A massless particle in a potential that changes its power in two dimensions: local-energy bounds for a nonlocal operator

In the continuum in two dimensions (ħ = c = 1), H = |p| + V(r), where |p| = √(−∇²) and V = 30r√(1 + r²). Bound the lowest level E for m = 0, |m| = 1 and |m| = 3. Gaps are relative to the kinetic energy.

Bounds are rounded outwards (lower ones down, upper ones up). Gaps come from the printed numbers.

Dividing out r^|m| turns each sector into the radial problem in D = 2 + 2|m| dimensions. The kernel of |p| is negative off the diagonal, so Barta's inequality survives: E ≥ inf L, with L = V + (|p|ψ)/ψ, for any positive ψ. Take ψ = z^h Q(z), with z = a²/(a² + r²), h = (D + 1)/2 and a polynomial Q. Since z^h is the Poisson kernel, |p| acts on it by a derivative in a, and further derivatives give |p|z^(h+j) = z^h Tⱼ(z)/a, with T₀ = 2hz − 1 and Tⱼ₊₁ = Tⱼ + [Tⱼ/2 − (1 − z)(hTⱼ + zTⱼ′)]/(h + j). For each number of terms, a is chosen anew and linear programs choose Q, which is rounded to integers, and interval arithmetic proves each infimum. The tables show L at a few radii, the Ritz upper bound from the same functions, and the gap between the two bounds.

For m = 0, D = 2, and the recursion starts with T₀ = −1 + 3z, T₁ = −1/3 − 2z + 5z², T₂ = −1/5 − 3z/5 − 3z² + 7z³ and T₃ = −1/7 − 12z/35 − 6z²/7 − 4z³ + 9z⁴.
- a = 0.2 and Q = 1 give L = V + (−5 + 15z) ≥ 8.5, tightest at r ≈ 0.23. This ψ has ⟨|p|⟩ = 5 and ⟨V⟩ ≈ 4.9427.
- a = 0.25 and Q = 3 + 2z give L = V + (−44 + 60z + 120z²)/(3Q) ≥ 9.01, tightest at r ≈ 0 and 0.22.
- a = 0.15 and Q = 15 − 18z + 8z² give L = V + (−212 + 1524z − 2280z² + 1120z³)/(3Q) ≥ 9.32, tightest at r ≈ 0.081 and 0.23.
- a = 0.25 and Q = 1 + 8586z − 10644z² + 4880z³ give L = V + (−200388 − 1743804z + 9895080z² − 13163920z³ + 6148800z⁴)/(35Q) ≥ 9.47, tightest at r ≈ 0 and 0.17.
- a = 0.2 and Q = 1 + 19918z − 55509z² + 74811z³ − 51584z⁴ + 14647z⁵ give L ≥ 9.628, tightest at r ≈ 0, 0.091 and 0.18.
terms | L(0.03) | L(0.08) | L(0.15) | L(0.3) | L(0.8) | lower | upper | gap | lower bound's time
1 | 10.57 | 10.34 | 9.15 | 9.01 | 26.62 | 8.5 | 9.943 | 29% | 10 ms
2 | 9.73 | 9.97 | 9.40 | 9.46 | 26.78 | 9.01 | 9.830 | 16% | 0.2 s
3 | 10.14 | 9.32 | 9.55 | 9.70 | 26.97 | 9.32 | 9.882 | 11% | 0.3 s
4 | 10.02 | 9.86 | 9.48 | 9.59 | 18.79 | 9.47 | 9.703 | 4.7% | 0.4 s
6 | 9.947 | 9.637 | 9.633 | 9.641 | 18.150 | 9.628 | 9.7016 | 1.5% | 0.5 s
With up to eight terms Ritz reaches 9.7008, which leaves a gap of 1.5% of the kinetic energy, itself about 4.97.

For |m| = 1, D = 4, and the recursion starts with T₀ = −1 + 5z, T₁ = −1/5 − 2z + 7z², T₂ = −3/35 − 3z/7 − 3z² + 9z³ and T₃ = −1/21 − 4z/21 − 2z²/3 − 4z³ + 11z⁴.
- a = 0.25 and Q = 1 give L = V + (−4 + 20z) ≥ 13.5, tightest at r ≈ 0.29. This ψ has ⟨|p|⟩ = 8 and ⟨V⟩ ≈ 6.9501.
- a = 0.3 and Q = 2 + z give L = V + (−22 + 80z + 70z²)/(3Q) ≥ 14.07, tightest at r ≈ 0.27.
- a = 0.2 and Q = 9 − 14z + 7z² give L = V + (−34 + 350z − 595z² + 315z³)/Q ≥ 14.33, tightest at r ≈ 0.29.
- a = 0.3 and Q = 1 + 10151z − 13701z² + 6293z³ give L = V + (−242864 − 3281000z + 22672580z² − 31181010z³ + 14536830z⁴)/(63Q) ≥ 14.48, tightest at r ≈ 0 and 0.22.
- a = 0.25 and Q = 1 + 21087z − 57734z² + 71728z³ − 45085z⁴ + 11842z⁵ give L ≥ 14.61, tightest at r ≈ 0, 0.14 and 0.29.
terms | L(0.04) | L(0.12) | L(0.25) | L(0.5) | L(1.2) | lower | upper | gap | lower bound's time
1 | 16.70 | 15.88 | 13.73 | 16.77 | 53.07 | 13.5 | 14.951 | 19% | 9 ms
2 | 15.08 | 15.15 | 14.11 | 17.37 | 53.47 | 14.07 | 14.875 | 11% | 0.2 s
3 | 17.35 | 14.42 | 14.40 | 17.30 | 53.34 | 14.33 | 14.879 | 7.2% | 0.3 s
4 | 15.18 | 14.79 | 14.50 | 16.52 | 45.78 | 14.48 | 14.738 | 3.4% | 0.4 s
6 | 15.08 | 14.63 | 14.63 | 16.19 | 44.73 | 14.61 | 14.735 | 1.6% | 0.6 s
With up to eight terms Ritz reaches 14.733, which leaves a gap of 1.6% of the kinetic energy, itself about 7.63.

For |m| = 3, D = 8, and the recursion starts with T₀ = −1 + 9z, T₁ = −1/9 − 2z + 11z², T₂ = −1/33 − 3z/11 − 3z² + 13z³ and T₃ = −5/429 − 12z/143 − 6z²/13 − 4z³ + 15z⁴.
- a = 0.3 and Q = 1 give L = V + (−10 + 90z)/3 ≥ 20.3, tightest at r ≈ 0.39. This ψ has ⟨|p|⟩ = 40/3 and ⟨V⟩ ≈ 8.9244.
- a = 0.4 and Q = 1 + 2z give L = V + (−55 + 225z + 990z²)/(18Q) ≥ 21.28, tightest at r ≈ 0.35.
- a = 0.3 and Q = 7 − 12z + 6z² give L = V + (−1930 + 28170z − 49500z² + 25740z³)/(99Q) ≥ 21.49, tightest at r ≈ 0.19 and 0.33.
- a = 0.4 and Q = 8 − 158z + 1074z² − 1977z³ + 1496z⁴ − 400z⁵ give L ≥ 21.781, tightest at r ≈ 0.25 and 0.42.
- With four terms the search removed under 15% of the error, so no bound is listed.
terms | L(0.06) | L(0.2) | L(0.4) | L(0.8) | L(2) | lower | upper | gap | lower bound's time
1 | 27.3 | 23.6 | 20.4 | 31.1 | 131.5 | 20.3 | 22.26 | 17% | 9 ms
2 | 22.70 | 22.33 | 21.40 | 31.91 | 131.8 | 21.28 | 21.922 | 5.6% | 0.2 s
3 | 24.57 | 21.50 | 21.68 | 32.24 | 132.2 | 21.49 | 21.937 | 3.9% | 0.3 s
6 | 22.754 | 21.861 | 21.785 | 23.62 | 131.4 | 21.781 | 21.8335 | 0.46% | 0.6 s
With up to eight terms Ritz reaches 21.8334, which leaves a gap of 0.46% of the kinetic energy, itself about 11.5.

The step from m = 0 to |m| = 1 is between 4.90 and 5.11.